A wire network of eight cells at flux 2/5 per square

· · 1 ·
2 2 3 4
5 6 7 ·
8 · · ·

Equal digits mark the unit squares of one cell, and thin wires follow the cells' outlines. With f = 2/5 flux quanta per square, bound the lowest eigenvalue λ of (−i d/ds − a)², where a is the vector potential along a wire and junctions are Kirchhoff. In a superconductor, λ sets the Little–Parks shift of Tc.

Bounds are rounded outwards (lower ones down, upper ones up). Percentages come from the printed bounds.

From the picture's lower left corner, the junctions are at A(2, 3), B(3, 3), C(0, 2), D(1, 2), E(2, 2), F(3, 2), G(0, 1), H(1, 1), I(2, 1). A ring of length P whose flux is δ from an integer costs at least (2πδ/P)². Share out each wire's kinetic energy among rings:

cells enclosed | wires | P | flux | level | share | share×level ≥
1 | AB AB′ | 4 | 2/5 | π²/25 | 3/10 | 0.1184
3 | AB AE BF EF | 4 | 2/5 | π²/25 | 1/10 | 0.0394
4 | BF BF′ | 4 | 2/5 | π²/25 | 1/5 | 0.0789
5 | CD CG DH GH | 4 | 2/5 | π²/25 | 1/5 | 0.0789
6 | DE DH EI HI | 4 | 2/5 | π²/25 | 1/5 | 0.0789
7 | EF EI FI | 4 | 2/5 | π²/25 | 1/5 | 0.0789
8 | GH GH′ | 4 | 2/5 | π²/25 | 1/5 | 0.0789
2, 3, 4 | AB AC BF′ CD DE EF | 10 | 8/5 | 4π²/625 | 1/10 | 0.0063
2, 5, 6 | AC AE CG EI GH HI | 8 | 8/5 | π²/100 | 3/5 | 0.0592
2, 5, 8 | AC AE CG DE DH GH′ | 10 | 8/5 | 4π²/625 | 1/5 | 0.0126
2, 6, 7 | AC AE CD DH EF FI HI | 10 | 8/5 | 4π²/625 | 1/10 | 0.0063

No wire's shares may exceed 1 in all, and each wire collects share×level from every ring through it. The phase θ is for later.

wire | cells beside it | ℓ | θ = 2πf∫x dy | share used | cost per probability
AB | 1, 3 | 1 | 0 | 1/2 | 0.1184 + 0.0394 + 0.0063 = 0.1641
AB′ | 1 | 3 | −4π/5 | 3/10 | 0.1184
AC | 2 | 3 | 0 | 1 | 0.0063 + 0.0592 + 0.0126 + 0.0063 = 0.0844
AE | 2, 3 | 1 | −8π/5 | 1 | 0.0394 + 0.0592 + 0.0126 + 0.0063 = 0.1175
BF | 3, 4 | 1 | −12π/5 | 3/10 | 0.0394 + 0.0789 = 0.1183
BF′ | 4 | 3 | −16π/5 | 3/10 | 0.0789 + 0.0063 = 0.0852
CD | 2, 5 | 1 | 0 | 2/5 | 0.0789 + 0.0063 + 0.0063 = 0.0915
CG | 5 | 1 | 0 | 1 | 0.0789 + 0.0592 + 0.0126 = 0.1507
DE | 2, 6 | 1 | 0 | 1/2 | 0.0789 + 0.0063 + 0.0126 = 0.0978
DH | 5, 6 | 1 | −4π/5 | 7/10 | 0.0789 + 0.0789 + 0.0126 + 0.0063 = 0.1767
EF | 3, 7 | 1 | 0 | 1/2 | 0.0394 + 0.0789 + 0.0063 + 0.0063 = 0.1309
EI | 6, 7 | 1 | −8π/5 | 1 | 0.0789 + 0.0789 + 0.0592 = 0.2170
FI | 7 | 2 | −12π/5 | 3/10 | 0.0789 + 0.0063 = 0.0852
GH | 5, 8 | 1 | 0 | 1 | 0.0789 + 0.0789 + 0.0592 = 0.2170
GH′ | 8 | 3 | 4π/5 | 2/5 | 0.0789 + 0.0126 = 0.0915
HI | 6 | 1 | 0 | 9/10 | 0.0789 + 0.0592 + 0.0063 = 0.1444

The cheapest wire bounds the whole, so λ ≥ 0.0844, set by AC. From above, London's trial state has constant modulus. If its phase winds (0, 1, 1, 0, 1, 0, 0, 0) times around the cells, its loop currents 2πj obey Kirchhoff's equations, with lengths as resistances and winding − flux as the source:

4j₁ − j₃ = −2/5
6j₂ − j₃ − j₅ − j₆ = 1 − 4/5
−j₁ − j₂ + 4j₃ − j₄ − j₇ = 1 − 2/5
−j₃ + 4j₄ = −2/5
−j₂ + 4j₅ − j₆ − j₈ = 1 − 2/5
−j₂ − j₅ + 4j₆ − j₇ = −2/5
−j₃ − j₆ + 4j₇ = −2/5
−j₅ + 4j₈ = −2/5

Thus j ≈ (−0.0738, 0.0596, 0.1048, −0.0738, 0.1289, −0.0761, −0.0928, −0.0678), and Σj×(right side) ≈ 0.3059. Times 4π², over the total length 25, this gives λ ≤ 0.4831. The windings (0, 1, 1, 0, 0, 1, 0, 0) give the next-lowest value, 0.5019.

Solving on each wire gives an exact count. The levels below k² number Σ⌊kℓ/π⌋ plus the negative pivots of the Hermitian matrix with diagonal Σ cot kℓ and off-diagonals −Σexp(iθ)/sin kℓ.

Here every kℓ is below π, so only the pivots count.

k | pivots, A to I | count
0.5764 | 2.76, 2.25, 2.46, 3.25, 3.02, 2.15, 0.332, 2.44, 0.020 | 0
0.5765 | 2.76, 2.25, 2.46, 3.25, 3.01, 2.15, 0.329, 2.43, −0.0072 | 1

The count gives 0.33223 ≤ λ ≤ 0.33236. The rings reach 25% of that upper bound, and London's exceeds it by 45%.

The three methods at this and other fields:

flux f | rings' bound, best shares | λ | London's bound | windings
1/12 | 0.0379 | 0.0614 to 0.0615 | 0.0633 | (0, 0, 0, 0, 0, 0, 0, 0)
1/6 | 0.101 | 0.170 to 0.171 | 0.196 | (0, 1, 0, 0, 0, 0, 0, 0)
1/4 | 0.152 | 0.269 to 0.270 | 0.322 | (0, 1, 0, 0, 0, 0, 0, 0)
1/3 | 0.105 | 0.328 to 0.329 | 0.454 | (0, 1, 1, 0, 0, 0, 0, 0)
2/5 | 0.0870 | 0.33223 to 0.33236 | 0.484 | (0, 1, 1, 0, 1, 0, 0, 0)
5/12 | 0.0855 | 0.329 to 0.330 | 0.488 | (0, 1, 1, 0, 1, 0, 0, 0)
1/2 | 0.154 | 0.322 to 0.323 | 0.500 | (0, 1, 1, 0, 0, 1, 0, 1)